# Aronszajn's intermediate Hamiltonians, which keep a few squares of a positive perturbation: one C–H σ bond and one C–N σ bond of azomethane with its N3–C4 bond stretched to 2.25 Å

Azomethane (C₂H₆N₂, SMILES C/N=N/C, with its heavy atoms numbered from the left), with its N3–C4 bond stretched from 1.43 to 2.25 Å. Bond lengths in Å: C4–H8 1.09. We keep 4 electrons in 4 localized RHF/6-31G orbitals, and freeze the other 28. Filled in the mean field: 1 = σ(N3–C4), 2 = σ(C4–H8). Empty: 3 = σ*(N3–C4), 4 = σ*(C4–H8). The exchange integrals (pq|pq) listed below are rounded up, to keep the repulsion positive.

H = Σ h_pq E_pq + ½ Σ (pq|rs) (E_pq E_rs − δ_qr E_ps), where E_pq = a†_p↑ a_q↑ + a†_p↓ a_q↓. It is defined by these rounded integrals, in millihartree, with h_pq = h_qp and (pq|rs) = (qp|rs) = (rs|pq). Any others are zero.
h11 = −1554, h22 = −2003, h33 = −1371, h44 = −1115, h12 = −51, h13 = 157, h14 = −31, h23 = 39, h24 = −107, h34 = 44
(11|11) = 501, (11|22) = 319, (11|33) = 479, (11|44) = 313, (22|22) = 688, (22|33) = 378, (22|44) = 634, (33|33) = 504, (33|44) = 372, (44|44) = 633
(12|12) = 15, (13|13) = 174, (14|14) = 12, (23|23) = 24, (24|24) = 158, (34|34) = 20
(11|12) = 19, (11|13) = 59, (11|14) = −4, (11|23) = −21, (11|24) = 57, (11|34) = −11, (22|12) = −3, (22|13) = −117, (22|14) = 24, (22|24) = 1, (22|34) = −4, (33|12) = 15, (33|13) = 8, (33|14) = −3, (33|23) = −16, (33|24) = 83, (33|34) = −4, (44|12) = −6, (44|13) = −115, (44|14) = 20, (44|23) = 2, (44|24) = −19, (44|34) = 1
(12|13) = −4, (12|14) = 8, (12|23) = −18, (12|24) = 14, (12|34) = −13, (13|14) = −7, (13|23) = 2, (13|24) = −41, (13|34) = −8, (14|23) = −11, (14|24) = −9, (14|34) = −13, (23|24) = −8, (23|34) = 18, (24|34) = 5

Proved bounds are rounded outwards, and the gaps between them come from the printed numbers. Means, estimates and other approximate numbers below are rounded one at a time, so a list of them can miss its exact total in the last digit, and one that shows as zero may just be small.

Let E be the lowest energy of 4 electrons in a singlet. The plan is to write H = B + V, where B's spectrum is known and V is positive, and then to keep just enough of V. We use the whole space to decide what to keep. But the proof needs V's action on only a few states, so it also works when there are infinitely many, provided that B has only finitely many levels, and no continuum, below E. Write n1 = E_11, T12 = E_12 + E_21 and so on.

## A trial state

H is small enough to diagonalize numerically, so we use the ground state and its energy to choose a short trial state, allowing up to nine configurations and 30 determinants in all. For an upper bound, mix these configurations, where |↑2↓0⟩ means a†_1↑ a†_2↑ a†_2↓ a†_3↓ acting on the vacuum, and so on:
φ1 = |2200⟩
φ2 = |0220⟩
φ3 = |2002⟩
φ4 = |↑↑↓↓⟩ + |↑↓↑↓⟩ − 2|↑↓↓↑⟩ − 2|↓↑↑↓⟩ + |↓↑↓↑⟩ + |↓↓↑↑⟩
φ5 = |0022⟩
φ6 = |↑2↓0⟩ − |↓2↑0⟩
φ7 = |02↑↓⟩ − |02↓↑⟩
φ8 = |2020⟩
φ9 = |0↑2↓⟩ − |0↓2↑⟩
The determinant |2200⟩ has the energy −2·1554 − 2·2003 + 501 + 688 + 4·319 − 2·15 = −4679. By the Slater–Condon rules, the lower triangle of ⟨φi|H + 4679|φj⟩ is
φ1: 0
φ2: 174, 587
φ3: 158, 0, 1703
φ4: 246, 168, 168, 15342
φ5: 0, 158, 174, 246, 2292
φ6: 0, −102, 0, −156, 0, 888
φ7: −14, 80, 0, −216, 16, −16, 2218
φ8: 24, 15, 20, −78, 12, 36, 0, 1402
φ9: 0, 84, 0, 324, 44, −142, −30, 16, 3142
Take ψ = 500 φ1 − 138 φ2 − 45 φ3 − 6 φ4 + 13 φ5 − 14 φ6 + 7 φ7 − 6 φ8 + 3 φ9. Then ⟨ψ|H + 4679|ψ⟩ = −17935585 and ⟨ψ|ψ⟩ = 272214, so E ≤ −4679 − 17935585/272214 ≤ −4744.8.

## Choosing the solvable part

Taking V to be the whole repulsion would leave a lowest energy of about −7326, which is far too low. So put only the repulsion of the density's fluctuation into V. That is ½ Σ (pq|rs) δE_pq δE_rs, with each δE measured from its mean in φ1, and an exact Cholesky factorization shows that it is a sum of squares. What it leaves of H is
−3654 − 265 n1 − 431.5 n2 − 18 n3 + 367.5 n4 − 23.5 T12 + 23 T13 − 2 T14 + 4.5 T23 + 5 T24 + 23 T34
Squaring a_p ± a_q and its adjoint bounds each ±T_pq by n_p + n_q, by 4 − n_p − n_q, and so by 2. Use the first if φ1 has fewer than two electrons in p and q, the second if it has more, and otherwise 2. Putting those squares into V too leaves
B = −3817 − 241.5 n1 − 408 n2 − 41 n3 + 344.5 n4

From here on, measure energies from −4679, so that the upper bound from ψ is −65.8. With the occupations written in a row, the lowest of B's 20 singlet levels are
−437 for 2200, −236.5 for 1210, −70 for 2110, −36 for 0220, 130.5 for 1120, 149 for 1201
Each square that we keep will have rank one, so adding it to B can lift only one level past a given energy. So a tight bound needs a square for each level of B below E. If no level lies between E and the energy of ψ, that is three squares.

## Keeping one square

Since V = H − B is positive, the Cauchy–Schwarz inequality gives V ≥ V|ψ⟩⟨ψ|V/⟨ψ|V|ψ⟩. More generally, for several states u,
V ≥ Σ V|u_j⟩ (S⁻¹)_jk ⟨u_k|V, with S_jk = ⟨u_j|V|u_k⟩,
because the difference is (1 − R)† V (1 − R), for R = Σ |u_j⟩ (S⁻¹)_jk ⟨u_k|V. Call B plus the right-hand side H′. It acts on each u just as H does, so it is best to start with a good trial state.
For the normalized ψ, V has a mean of about 328, and Vψ has a length of about 373, with 91% of its weight on 2200 and 7.0% on 2002, leaving out any smaller parts.

The lowest levels of H′ are now about −236.6, −71.5 and −65.5. In its lowest state, the part of V that has been left out has a mean of about 680.2.

## The second square

Let w be the lowest state of H′, normalized, and V′ the part of V that is left out. Adding a state χ to the u raises the energy of w by ⟨χ|V′|w⟩²/⟨χ|V′|χ⟩, but the lowest level can't rise past the present second one. For each new square, we evaluate that formula for every configuration of up to six determinants that the u don't already span. The leading candidates are those in the top three, either by that formula or by their weight in w. Here are the leading candidates out of 20 configurations, with computed values.

|2200⟩: weight 0.002 in w, raises its energy by 1.5, new lowest level −236.3
|2↑0↓⟩ − |2↓0↑⟩: weight 0.000 in w, raises its energy by 7.2, new lowest level −233.5
|2002⟩: weight 0.000 in w, raises its energy by 0.0, new lowest level −236.6
|↑2↓0⟩ − |↓2↑0⟩: weight 0.998 in w, raises its energy by 680.1, new lowest level −71.7
|↑0↓2⟩ − |↓0↑2⟩: weight 0.000 in w, raises its energy by 28.4, new lowest level −219.1

Take χ1 = |↑2↓0⟩ − |↓2↑0⟩. For the normalized χ1, V has a mean of about 681, and Vχ1 has a length of about 712, with 91% of its weight on 1210 and 4.9% on 1012, leaving out any smaller parts.

The lowest levels of H′ are now about −71.7, −65.5 and −36.9. In its lowest state, the part of V that has been left out has a mean of about 445.7.
The lowest level is now within about 12% of the upper bound, which is our rule for stopping.

## Proving the bound

Completing squares in two different orders shows that the number of levels of H′ below L is the number of levels of B below L, less the number of negative eigenvalues of the Weinstein–Aronszajn matrix
W_jk = S_jk + ⟨u_j|V (B − L)⁻¹ V|u_k⟩.
Take L = −71.7, which has two levels of B below it. With the states as written, and not normalized, the lower triangle of W is about
ψ: −234567
χ1: −25882, −3199
Gaussian elimination in exact arithmetic, on the unrounded matrix, gives pivots of about −234567 and −343, of which two are negative. So H′ has no level below L, and E ≥ −4679 − 71.7 = −4750.7.

## Result

So −4750.7 ≤ E ≤ −4744.8 is proved for this Hamiltonian. The window is 5.9 millihartree wide, against the 65.8 by which the upper bound lies below the mean-field determinant. Diagonalizing in floating point gives E ≈ −4745.4, which isn't part of the proof.

# The same method for one C–H σ bond and one C–N σ bond of azomethane with its N3–C4 bond stretched to 3.20 Å

Azomethane (C₂H₆N₂, SMILES C/N=N/C, with its heavy atoms numbered from the left), with its N3–C4 bond stretched from 1.43 to 3.20 Å. Bond lengths in Å: C4–H8 1.09. We keep 4 electrons in 4 localized RHF/6-31G orbitals, and freeze the other 28. Filled in the mean field: 1 = σ(N3–C4), 2 = σ(C4–H8). Empty: 3 = σ*(N3–C4), 4 = σ*(C4–H8). The exchange integrals (pq|pq) listed below are rounded up, to keep the repulsion positive.

H = Σ h_pq E_pq + ½ Σ (pq|rs) (E_pq E_rs − δ_qr E_ps), where E_pq = a†_p↑ a_q↑ + a†_p↓ a_q↓. It is defined by these rounded integrals, in millihartree, with h_pq = h_qp and (pq|rs) = (qp|rs) = (rs|pq). Any others are zero.
h11 = −1245, h22 = −1909, h33 = −1220, h44 = −1023, h12 = −9, h13 = 194, h14 = −31, h23 = 17, h24 = −84, h34 = 39
(11|11) = 405, (11|22) = 273, (11|33) = 394, (11|44) = 267, (22|22) = 687, (22|33) = 335, (22|44) = 633, (33|33) = 419, (33|44) = 329, (44|44) = 633
(12|12) = 15, (13|13) = 185, (14|14) = 11, (23|23) = 23, (24|24) = 157, (34|34) = 18
(11|12) = 13, (11|13) = 64, (11|14) = −6, (11|23) = −12, (11|24) = 44, (11|34) = −7, (22|12) = −10, (22|13) = −138, (22|14) = 26, (22|23) = 4, (22|24) = 3, (22|34) = 2, (33|12) = 12, (33|13) = 5, (33|14) = −4, (33|23) = −11, (33|24) = 70, (33|34) = −2, (44|12) = −12, (44|13) = −134, (44|14) = 23, (44|23) = 5, (44|24) = −19, (44|34) = 6
(12|13) = −3, (12|14) = 6, (12|23) = −18, (12|24) = 15, (12|34) = −12, (13|14) = −9, (13|23) = 4, (13|24) = −42, (13|34) = −10, (14|23) = −10, (14|24) = −10, (14|34) = −11, (23|24) = −8, (23|34) = 16, (24|34) = 6

Let E be the lowest energy of 4 electrons in a singlet.

## A trial state

H is small enough to diagonalize numerically, so we use the ground state and its energy to choose a short trial state, allowing up to nine configurations and 30 determinants in all. For an upper bound, mix these configurations, where |↑2↓0⟩ means a†_1↑ a†_2↑ a†_2↓ a†_3↓ acting on the vacuum, and so on:
φ1 = |2200⟩
φ2 = |0220⟩
φ3 = |2002⟩
φ4 = |0022⟩
φ5 = |↑2↓0⟩ − |↓2↑0⟩
φ6 = |↑↓↑↓⟩ − |↑↓↓↑⟩ − |↓↑↑↓⟩ + |↓↑↓↑⟩
φ7 = |02↑↓⟩ − |02↓↑⟩
φ8 = |0↑2↓⟩ − |0↓2↑⟩
φ9 = |↑0↓2⟩ − |↓0↑2⟩
The determinant |2200⟩ has the energy −2·1245 − 2·1909 + 405 + 687 + 4·273 − 2·15 = −4154. By the Slater–Condon rules, the lower triangle of ⟨φi|H + 4154|φj⟩ is
φ1: 0
φ2: 185, 296
φ3: 157, 0, 1702
φ4: 0, 157, 185, 2000
φ5: 0, −118, 0, 0, 630
φ6: 104, 36, 36, 104, −74, 3332
φ7: −18, 98, 0, 16, −16, −64, 1766
φ8: 0, 86, 0, 42, −148, 138, −6, 2556
φ9: 0, 0, 2, −116, 314, 30, −30, −144, 4036
Take ψ = 200 φ1 − 100 φ2 − 18 φ3 + 9 φ4 − 14 φ5 − 5 φ6 + 6 φ7 + 3 φ8 + φ9. Then ⟨ψ|H + 4154|ψ⟩ = −5624012 and ⟨ψ|ψ⟩ = 50989, so E ≤ −4154 − 5624012/50989 ≤ −4264.2.

## Choosing the solvable part

Taking V to be the whole repulsion would leave a lowest energy of about −6698, which is far too low. So put only the repulsion of the density's fluctuation into V. That is ½ Σ (pq|rs) δE_pq δE_rs, with each δE measured from its mean in φ1, and an exact Cholesky factorization shows that it is a sum of squares. What it leaves of H is
−3276 − 197 n1 − 430 n2 − 84.5 n3 + 367.5 n4 − 1.5 T12 + 26 T13 − 2 T14 + 3 T23 + 7 T24 + 35.5 T34
Squaring a_p ± a_q and its adjoint bounds each ±T_pq by n_p + n_q, by 4 − n_p − n_q, and so by 2. Use the first if φ1 has fewer than two electrons in p and q, the second if it has more, and otherwise 2. Putting those squares into V too leaves
B = −3358 − 195.5 n1 − 428.5 n2 − 120 n3 + 332 n4

From here on, measure energies from −4154, so that the upper bound from ψ is −110.2. With the occupations written in a row, the lowest of B's 20 singlet levels are
−452 for 2200, −376.5 for 1210, −301 for 0220, −143.5 for 2110, −68 for 1120, 75.5 for 1201, 151 for 0211
Each square that we keep will have rank one, so adding it to B can lift only one level past a given energy. So a tight bound needs a square for each level of B below E. If no level lies between E and the energy of ψ, that is four squares.

## Keeping one square

For the normalized ψ, V has a mean of about 296, and Vψ has a length of about 337, with 81% of its weight on 2200, 8.0% on 2002, 6.2% on 0220 and 2.7% on 0022, leaving out any smaller parts.

The lowest levels of H′ are now about −377.2, −319.0 and −144.1. In its lowest state, the part of V that has been left out has a mean of about 684.4.

## The second square

Here are the leading candidates out of 20 configurations, with computed values.

|2200⟩: weight 0.013 in w, raises its energy by 16.1, new lowest level −375.8
|↑2↓0⟩ − |↓2↑0⟩: weight 0.986 in w, raises its energy by 680.2, new lowest level −321.0
|↑0↓2⟩ − |↓0↑2⟩: weight 0.000 in w, raises its energy by 28.0, new lowest level −359.7
|0220⟩: weight 0.001 in w, raises its energy by 3.0, new lowest level −376.9

Take χ1 = |↑2↓0⟩ − |↓2↑0⟩. For the normalized χ1, V has a mean of about 692, and Vχ1 has a length of about 724, with 91% of its weight on 1210 and 4.7% on 1012, leaving out any smaller parts.

The lowest levels of H′ are now about −321.0, −144.1 and −113.0. In its lowest state, the part of V that has been left out has a mean of about 688.0.

## The third square

|2200⟩: weight 0.203 in w, raises its energy by 661.6, new lowest level −144.1
|2002⟩: weight 0.000 in w, raises its energy by 3.4, new lowest level −318.7
|0220⟩: weight 0.783 in w, raises its energy by 687.2, new lowest level −144.1
|0022⟩: weight 0.000 in w, raises its energy by 30.1, new lowest level −301.8

Take χ2 = |0220⟩. For the normalized χ2, V has a mean of about 597, and Vχ2 has a length of about 662, with 81% of its weight on 0220, 7.8% on 2200, 5.6% on 0022 and 1.6% on 1210, leaving out any smaller parts.

The lowest levels of H′ are now about −144.1, −113.0 and −66.2. In its lowest state, the part of V that has been left out has a mean of about 560.0.

## The fourth square

|2200⟩: weight 0.015 in w, raises its energy by 1.3, new lowest level −143.4
|2↑↓0⟩ − |2↓↑0⟩: weight 0.980 in w, raises its energy by 559.9, new lowest level −114.2
|20↑↓⟩ − |20↓↑⟩: weight 0.000 in w, raises its energy by 10.4, new lowest level −138.8
|↑↓20⟩ − |↓↑20⟩: weight 0.000 in w, raises its energy by 39.1, new lowest level −140.0

Take χ3 = |2↑↓0⟩ − |2↓↑0⟩. For the normalized χ3, V has a mean of about 576, and Vχ3 has a length of about 607, with 90% of its weight on 2110, 7.0% on 1120 and 1.9% on 2011, leaving out any smaller parts.

The lowest levels of H′ are now about −114.2, −71.7 and 71.7. In its lowest state, the part of V that has been left out has a mean of about 28.7.
The lowest level is now within about 12% of the upper bound, which is our rule for stopping.

## Proving the bound

Take L = −114.3, which has four levels of B below it. With the states as written, and not normalized, the lower triangle of W is about
ψ: −71248
χ1: −627, −2232
χ2: 722, 548, −1383
χ3: 37210, −76.1, −138, −20379
Gaussian elimination in exact arithmetic, on the unrounded matrix, gives pivots of about −71248, −2226, −1244 and −856, of which four are negative. So H′ has no level below L, and E ≥ −4154 − 114.3 = −4268.3.

## Result

So −4268.3 ≤ E ≤ −4264.2 is proved for this Hamiltonian. The window is 4.1 millihartree wide, against the 110.2 by which the upper bound lies below the mean-field determinant. Diagonalizing in floating point gives E ≈ −4265.2, which isn't part of the proof.

# The same method for one C–H σ bond and one Si–C π bond of the molecule C[Si]1=CC1 with its C3–H8 bond stretched to 1.30 Å

The molecule C₃H₆Si (SMILES C[Si]1=CC1, with its heavy atoms numbered from the left), with its C3–H8 bond stretched from 1.08 to 1.30 Å. Bond lengths in Å: Si–C3 1.77. We keep 4 electrons in 4 localized RHF/cc-pVDZ orbitals, and freeze the other 34. Filled in the mean field: 1 = π(Si–C3), 2 = σ(C3–H8). Empty: 3 = π*(Si–C3), 4 = σ*(C3–H8). The exchange integrals (pq|pq) listed below are rounded up, to keep the repulsion positive.

H = Σ h_pq E_pq + ½ Σ (pq|rs) (E_pq E_rs − δ_qr E_ps), where E_pq = a†_p↑ a_q↑ + a†_p↓ a_q↓. It is defined by these rounded integrals, in units of 10 millihartree, with h_pq = h_qp and (pq|rs) = (qp|rs) = (rs|pq). Any others are zero.
h11 = −139, h22 = −183, h33 = −107, h44 = −123, h12 = 8, h13 = 24, h14 = 3, h23 = 7, h24 = −15, h34 = −2
(11|11) = 40, (11|22) = 35, (11|33) = 36, (11|44) = 35, (22|22) = 60, (22|33) = 31, (22|44) = 58, (33|33) = 37, (33|44) = 32, (44|44) = 61
(12|12) = 3, (13|13) = 11, (14|14) = 2, (23|23) = 2, (24|24) = 16, (34|34) = 2
(11|12) = −1, (11|13) = −6, (11|24) = 8, (22|12) = −3, (22|13) = −9, (22|14) = −1, (22|23) = −4, (22|24) = 1, (33|13) = −2, (33|24) = 7, (33|34) = −1, (44|12) = −3, (44|13) = −10, (44|14) = −1, (44|23) = −4
(12|13) = 2, (12|14) = 2, (12|23) = −1, (12|34) = −1, (13|14) = 1, (13|23) = 1, (13|24) = −4, (14|23) = −1, (14|24) = −1, (14|34) = −1, (23|34) = 1, (24|34) = −1

Let E be the lowest energy of 4 electrons in a singlet.

## A trial state

H is small enough to diagonalize numerically, so we use the ground state and its energy to choose a short trial state, allowing up to nine configurations and 30 determinants in all. For an upper bound, mix these configurations, where |2↑↓0⟩ means a†_1↑ a†_1↓ a†_2↑ a†_3↓ acting on the vacuum, and so on:
φ1 = |2200⟩
φ2 = |0220⟩
φ3 = |2002⟩
φ4 = |↑↑↓↓⟩ + |↑↓↑↓⟩ − 2|↑↓↓↑⟩ − 2|↓↑↑↓⟩ + |↓↑↓↑⟩ + |↓↓↑↑⟩
φ5 = |0022⟩
φ6 = |2↑↓0⟩ − |2↓↑0⟩
φ7 = |02↑↓⟩ − |02↓↑⟩
φ8 = |↑↓20⟩ − |↓↑20⟩
φ9 = |↑20↓⟩ − |↓20↑⟩
The determinant |2200⟩ has the energy −2·139 − 2·183 + 40 + 60 + 4·35 − 2·3 = −410. By the Slater–Condon rules, the lower triangle of ⟨φi|H + 410|φj⟩ is
φ1: 0
φ2: 11, 47
φ3: 16, 0, 123
φ4: 24, 18, 18, 1164
φ5: 0, 16, 11, 24, 172
φ6: 2, −4, −2, 0, 0, 86
φ7: 2, −6, 0, 18, 0, −4, 136
φ8: −2, 8, 0, −24, −2, −18, −2, 140
φ9: 2, 0, 0, 18, 0, −2, −8, −2, 92
Take ψ = 200 φ1 − 45 φ2 − 25 φ3 − 3 φ4 + 6 φ5 − 6 φ6 − 5 φ7 + 4 φ8 − 4 φ9. Then ⟨ψ|H + 410|ψ⟩ = −214854 and ⟨ψ|ψ⟩ = 42980, so E ≤ −410 − 214854/42980 ≤ −414.99.

## Choosing the solvable part

Taking V to be the whole repulsion would leave a lowest energy of about −679, which is far too low. So put only the repulsion of the density's fluctuation into V. That is ½ Σ (pq|rs) δE_pq δE_rs, with each δE measured from its mean in φ1, and an exact Cholesky factorization shows that it is a sum of squares. What it leaves of H is
−340 − 17 n1 − 33.5 n2 + n3 + 22.5 n4 + 2 T12 − T13 + 1.5 T14 + 0.5 T23 + T24 − 2 T34
Squaring a_p ± a_q and its adjoint bounds each ±T_pq by n_p + n_q, by 4 − n_p − n_q, and so by 2. Use the first if φ1 has fewer than two electrons in p and q, the second if it has more, and otherwise 2. Putting those squares into V too leaves
B = −356 − 15 n1 − 31.5 n2 − n3 + 20.5 n4

From here on, measure energies from −410, so that the upper bound from ψ is −4.99. With the occupations written in a row, the lowest of B's 20 singlet levels are
−39 for 2200, −25 for 1210, −11 for 0220, −8.5 for 2110, −3.5 for 1201, 5.5 for 1120, 10.5 for 0211
Each square that we keep will have rank one, so adding it to B can lift only one level past a given energy. So a tight bound needs a square for each level of B below E. If no level lies between E and the energy of ψ, that is four squares.

## Keeping one square

For the normalized ψ, V has a mean of about 30.7, and Vψ has a length of about 34.1, with 92% of its weight on 2200 and 6.3% on 2002, leaving out any smaller parts.

The lowest levels of H′ are now about −25.00, −11.27 and −8.50. In its lowest state, the part of V that has been left out has a mean of about 57.02.

## The second square

Here are the leading candidates out of 20 configurations, with computed values.

|2200⟩: weight 0.000 in w, raises its energy by 0.62, new lowest level −24.86
|2002⟩: weight 0.000 in w, raises its energy by 0.00, new lowest level −25.00
|↑2↓0⟩ − |↓2↑0⟩: weight 1.000 in w, raises its energy by 57.02, new lowest level −11.56
|↑0↓2⟩ − |↓0↑2⟩: weight 0.000 in w, raises its energy by 3.32, new lowest level −23.15
|0220⟩: weight 0.000 in w, raises its energy by 0.89, new lowest level −24.84

Take χ1 = |↑2↓0⟩ − |↓2↑0⟩. For the normalized χ1, V has a mean of about 57.0, and Vχ1 has a length of about 60.6, with 89% of its weight on 1210 and 7.0% on 1012, leaving out any smaller parts.

The lowest levels of H′ are now about −11.56, −8.53 and −5.17. In its lowest state, the part of V that has been left out has a mean of about 58.12.

## The third square

|2200⟩: weight 0.050 in w, raises its energy by 38.85, new lowest level −8.61
|2002⟩: weight 0.000 in w, raises its energy by 0.01, new lowest level −11.55
|0220⟩: weight 0.920 in w, raises its energy by 58.07, new lowest level −8.53
|0022⟩: weight 0.000 in w, raises its energy by 3.28, new lowest level −9.76

Take χ2 = |0220⟩. For the normalized χ2, V has a mean of about 58.0, and Vχ2 has a length of about 62.6, with 86% of its weight on 0220, 6.5% on 0022 and 3.1% on 2200, leaving out any smaller parts.

The lowest levels of H′ are now about −8.53, −5.17 and −3.51. In its lowest state, the part of V that has been left out has a mean of about 51.20.

## The fourth square

|2200⟩: weight 0.002 in w, raises its energy by 3.42, new lowest level −7.34
|2↑↓0⟩ − |2↓↑0⟩: weight 0.995 in w, raises its energy by 51.20, new lowest level −5.17
|2002⟩: weight 0.000 in w, raises its energy by 0.03, new lowest level −8.51
|↑↓20⟩ − |↓↑20⟩: weight 0.000 in w, raises its energy by 1.23, new lowest level −8.32

Take χ3 = |2↑↓0⟩ − |2↓↑0⟩. For the normalized χ3, V has a mean of about 51.5, and Vχ3 has a length of about 53.7, with 92% of its weight on 2110, 2.8% on 1120, 1.7% on 2020 and 1.7% on 2011, leaving out any smaller parts.

The lowest levels of H′ are now about −5.17, −3.52 and 4.80. In its lowest state, the part of V that has been left out has a mean of about 0.53.
The lowest level is now within about 12% of the upper bound, which is our rule for stopping.

## Proving the bound

Take L = −5.18, which has four levels of B below it. With the states as written, and not normalized, the lower triangle of W is about
ψ: −385
χ1: 93.2, −218
χ2: 224, −121, −520
χ3: −106, 79.3, 94.1, −1474
Gaussian elimination in exact arithmetic, on the unrounded matrix, gives pivots of about −385, −195, −367 and −1429, of which four are negative. So H′ has no level below L, and E ≥ −410 − 5.18 = −415.18.

## Result

So −415.18 ≤ E ≤ −414.99 is proved for this Hamiltonian. The window is 0.19 wide (about 1.9 millihartree), against the 4.99 by which the upper bound lies below the mean-field determinant. Diagonalizing in floating point gives E ≈ −415.05, which isn't part of the proof.

# The same method for 4 electrons in 4 orbitals of the molecule C[Si]1=CC1 with its C3–H8 bond stretched to 2.25 Å

The molecule C₃H₆Si (SMILES C[Si]1=CC1, with its heavy atoms numbered from the left), with its C3–H8 bond stretched from 1.08 to 2.25 Å. Bond lengths in Å: Si–C3 1.77. We keep 4 electrons in 4 localized RHF/cc-pVDZ orbitals, and freeze the other 34. Filled in the mean field: 1 = sp(Si) − sp(C3), 2 = σ(C3–H8). Empty: 3 = π*(Si–C3), 4 = σ*(C3–H8). The exchange integrals (pq|pq) listed below are rounded up, to keep the repulsion positive.

H = Σ h_pq E_pq + ½ Σ (pq|rs) (E_pq E_rs − δ_qr E_ps), where E_pq = a†_p↑ a_q↑ + a†_p↓ a_q↓. It is defined by these rounded integrals, in units of 5 millihartree, with h_pq = h_qp and (pq|rs) = (qp|rs) = (rs|pq). Any others are zero.
h11 = −263, h22 = −250, h33 = −194, h44 = −234, h12 = 9, h13 = 31, h14 = 5, h23 = 8, h24 = −31, h34 = −1
(11|11) = 83, (11|22) = 56, (11|33) = 73, (11|44) = 69, (22|22) = 76, (22|33) = 51, (22|44) = 80, (33|33) = 73, (33|44) = 60, (44|44) = 96
(12|12) = 4, (13|13) = 21, (14|14) = 5, (23|23) = 4, (24|24) = 28, (34|34) = 4
(11|12) = 1, (11|13) = −12, (11|14) = −2, (11|24) = 19, (11|34) = −3, (22|12) = −5, (22|13) = −9, (22|14) = −1, (22|23) = −7, (22|24) = −5, (22|34) = 3, (33|12) = 2, (33|13) = −2, (33|14) = −1, (33|23) = 2, (33|24) = 15, (33|34) = −4, (44|12) = −5, (44|13) = −17, (44|14) = −2, (44|23) = −8, (44|24) = 6, (44|34) = 1
(12|13) = 2, (12|14) = 3, (12|23) = 1, (12|24) = 2, (12|34) = −2, (13|14) = 1, (13|23) = 3, (13|24) = −8, (14|23) = −1, (14|24) = −3, (14|34) = −1, (23|24) = 3, (24|34) = −6

Let E be the lowest energy of 4 electrons in a singlet.

## A trial state

H is small enough to diagonalize numerically, so we use the ground state and its energy to choose a short trial state, allowing up to nine configurations and 30 determinants in all. For an upper bound, mix these configurations, where |2↑0↓⟩ means a†_1↑ a†_1↓ a†_2↑ a†_4↓ acting on the vacuum, and so on:
φ1 = |2200⟩
φ2 = |2002⟩
φ3 = |0220⟩
φ4 = |↑↑↓↓⟩ + |↑↓↑↓⟩ − 2|↑↓↓↑⟩ − 2|↓↑↑↓⟩ + |↓↑↓↑⟩ + |↓↓↑↑⟩
φ5 = |0022⟩
φ6 = |2↑0↓⟩ − |2↓0↑⟩
φ7 = |20↑↓⟩ − |20↓↑⟩
φ8 = |↑↓20⟩ − |↓↑20⟩
φ9 = |↑2↓0⟩ − |↓2↑0⟩
The determinant |2200⟩ has the energy −2·263 − 2·250 + 83 + 76 + 4·56 − 2·4 = −651. By the Slater–Condon rules, the lower triangle of ⟨φi|H + 651|φj⟩ is
φ1: 0
φ2: 28, 102
φ3: 21, 0, 108
φ4: 48, 36, 36, 1422
φ5: 0, 21, 28, 48, 196
φ6: −2, 20, 0, 48, 0, 146
φ7: 6, −14, 0, 24, −2, −16, 204
φ8: −6, 0, 10, −36, −6, 0, 8, 212
φ9: 0, 0, 20, 30, 0, −28, −4, 2, 140
Take ψ = 200 φ1 − 52 φ2 − 38 φ3 − 5 φ4 + 11 φ5 + 10 φ6 − 7 φ7 + 6 φ8 + 7 φ9. Then ⟨ψ|H + 651|ψ⟩ = −578526 and ⟨ψ|ψ⟩ = 45037, so E ≤ −651 − 578526/45037 ≤ −663.84.

## Choosing the solvable part

Taking V to be the whole repulsion would leave a lowest energy of about −1100, which is far too low. So put only the repulsion of the density's fluctuation into V. That is ½ Σ (pq|rs) δE_pq δE_rs, with each δE measured from its mean in φ1, and an exact Cholesky factorization shows that it is a sum of squares. What it leaves of H is
−542 − 41.5 n1 − 42 n2 + 3 n3 − 2.5 n4 + 3 T12 − 4 T13 − 1.5 T23 − 5 T24 − 1.5 T34
Squaring a_p ± a_q and its adjoint bounds each ±T_pq by n_p + n_q, by 4 − n_p − n_q, and so by 2. Use the first if φ1 has fewer than two electrons in p and q, the second if it has more, and otherwise 2. Putting those squares into V too leaves
B = −575 − 38.5 n1 − 39 n2 + 1.5 n3 − 4 n4

From here on, measure energies from −651, so that the upper bound from ψ is −12.84. With the occupations written in a row, the lowest of B's 20 singlet levels are
−79 for 2200, −44.5 for 1201, −44 for 2101, −39 for 1210, −38.5 for 2110, −10 for 0202, −9.5 for 1102, −9 for 2002
Each square that we keep will have rank one, so adding it to B can lift only one level past a given energy. So a tight bound needs a square for each level of B below E. If no level lies between E and the energy of ψ, that is five squares.

## Keeping one square

For the normalized ψ, V has a mean of about 57.9, and Vψ has a length of about 63.3, with 97% of its weight on 2200, leaving out any smaller parts.

The lowest levels of H′ are now about −44.57, −44.06 and −39.04. In its lowest state, the part of V that has been left out has a mean of about 90.09.

## The second square

Here are the leading candidates out of 20 configurations, with computed values.

|2200⟩: weight 0.005 in w, raises its energy by 0.27, new lowest level −44.53
|2↑0↓⟩ − |2↓0↑⟩: weight 0.017 in w, raises its energy by 3.87, new lowest level −44.55
|↑20↓⟩ − |↓20↑⟩: weight 0.978 in w, raises its energy by 87.99, new lowest level −44.07
|↑↓02⟩ − |↓↑02⟩: weight 0.000 in w, raises its energy by 2.52, new lowest level −44.21

Take χ1 = |↑20↓⟩ − |↓20↑⟩. For the normalized χ1, V has a mean of about 88.5, and Vχ1 has a length of about 91.8, with 93% of its weight on 1201, 3.4% on 1102 and 1.7% on 1111, leaving out any smaller parts.

The lowest levels of H′ are now about −44.07, −39.04 and −38.50. In its lowest state, the part of V that has been left out has a mean of about 115.80.

## The third square

|2200⟩: weight 0.004 in w, raises its energy by 1.44, new lowest level −43.74
|2↑0↓⟩ − |2↓0↑⟩: weight 0.991 in w, raises its energy by 115.73, new lowest level −39.13
|↑2↓0⟩ − |↓2↑0⟩: weight 0.000 in w, raises its energy by 1.51, new lowest level −44.00
|↑0↓2⟩ − |↓0↑2⟩: weight 0.000 in w, raises its energy by 1.54, new lowest level −43.71
|0↑2↓⟩ − |0↓2↑⟩: weight 0.000 in w, raises its energy by 3.15, new lowest level −43.09

Take χ2 = |2↑0↓⟩ − |2↓0↑⟩. For the normalized χ2, V has a mean of about 117.0, and Vχ2 has a length of about 122.5, with 91% of its weight on 2101 and 2.9% on 0121, leaving out any smaller parts.

The lowest levels of H′ are now about −39.13, −38.50 and −18.63. In its lowest state, the part of V that has been left out has a mean of about 105.74.

## The fourth square

|2200⟩: weight 0.004 in w, raises its energy by 0.54, new lowest level −39.03
|↑2↓0⟩ − |↓2↑0⟩: weight 0.981 in w, raises its energy by 105.67, new lowest level −38.50
|↑0↓2⟩ − |↓0↑2⟩: weight 0.000 in w, raises its energy by 5.49, new lowest level −38.51
|0220⟩: weight 0.000 in w, raises its energy by 1.57, new lowest level −38.76
|0202⟩: weight 0.000 in w, raises its energy by 0.02, new lowest level −39.13

Take χ3 = |↑2↓0⟩ − |↓2↑0⟩. For the normalized χ3, V has a mean of about 109.0, and Vχ3 has a length of about 115.7, with 89% of its weight on 1210, 5.9% on 1012 and 1.7% on 0121, leaving out any smaller parts.

The lowest levels of H′ are now about −38.50, −18.64 and −11.62. In its lowest state, the part of V that has been left out has a mean of about 90.37.

## The fifth square

|2200⟩: weight 0.000 in w, raises its energy by 0.11, new lowest level −38.48
|2↑↓0⟩ − |2↓↑0⟩: weight 0.999 in w, raises its energy by 90.37, new lowest level −18.71
|2020⟩: weight 0.000 in w, raises its energy by 0.89, new lowest level −38.31
|20↑↓⟩ − |20↓↑⟩: weight 0.000 in w, raises its energy by 3.40, new lowest level −37.70
|↑↓02⟩ − |↓↑02⟩: weight 0.000 in w, raises its energy by 0.01, new lowest level −38.50

Take χ4 = |2↑↓0⟩ − |2↓↑0⟩. For the normalized χ4, V has a mean of about 90.5, and Vχ4 has a length of about 94.3, with 92% of its weight on 2110 and 4.1% on 2011, leaving out any smaller parts.

The lowest levels of H′ are now about −18.71, −11.64 and −10.40. In its lowest state, the part of V that has been left out has a mean of about 38.53.

## The sixth square

|2200⟩: weight 0.627 in w, raises its energy by 4.30, new lowest level −18.36
|↑↓02⟩ − |↓↑02⟩: weight 0.220 in w, raises its energy by 19.96, new lowest level −16.88
|0202⟩: weight 0.072 in w, raises its energy by 8.07, new lowest level −18.19

Take χ5 = |↑↓02⟩ − |↓↑02⟩. For the normalized χ5, V has a mean of about 100.5, and Vχ5 has a length of about 103.3, with 95% of its weight on 1102 and 2.7% on 1201, leaving out any smaller parts.

The lowest levels of H′ are now about −16.88, −10.46 and −8.75. In its lowest state, the part of V that has been left out has a mean of about 36.23.

## The seventh square

|2200⟩: weight 0.737 in w, raises its energy by 5.54, new lowest level −16.50
|2020⟩: weight 0.037 in w, raises its energy by 4.48, new lowest level −16.36
|2002⟩: weight 0.000 in w, raises its energy by 4.90, new lowest level −16.60
|0202⟩: weight 0.177 in w, raises its energy by 22.15, new lowest level −15.51

Take χ6 = |0202⟩. For the normalized χ6, V has a mean of about 129.0, and Vχ6 has a length of about 130.2, with 98% of its weight on 0202, leaving out any smaller parts.

The lowest levels of H′ are now about −15.51, −10.46 and −6.98. In its lowest state, the part of V that has been left out has a mean of about 18.32.
More squares could raise the bound further, but we allow only seven.

## Proving the bound

Take L = −15.52, which has five levels of B below it. With the states as written, and not normalized, the lower triangle of W is about
ψ: 193481
χ1: 4580, −232
χ2: −1005, 102, −617
χ3: 1102, 38.8, 210, −720
χ4: 1595, 18.3, −32.2, 8.25, −424
χ5: 21345, 486, 145, 159, −0.486, 3557
χ6: 15090, −73.0, −120, −46.1, −14.2, −233, 3155
Gaussian elimination in exact arithmetic, on the unrounded matrix, gives pivots of about 193481, −340, −576, −642, −434, 1422 and −16, of which five are negative. So H′ has no level below L, and E ≥ −651 − 15.52 = −666.52.

## Result

So −666.52 ≤ E ≤ −663.84 is proved for this Hamiltonian. The window is 2.68 wide (about 13 millihartree), against the 12.84 by which the upper bound lies below the mean-field determinant. Diagonalizing in floating point gives E ≈ −664.63, which isn't part of the proof.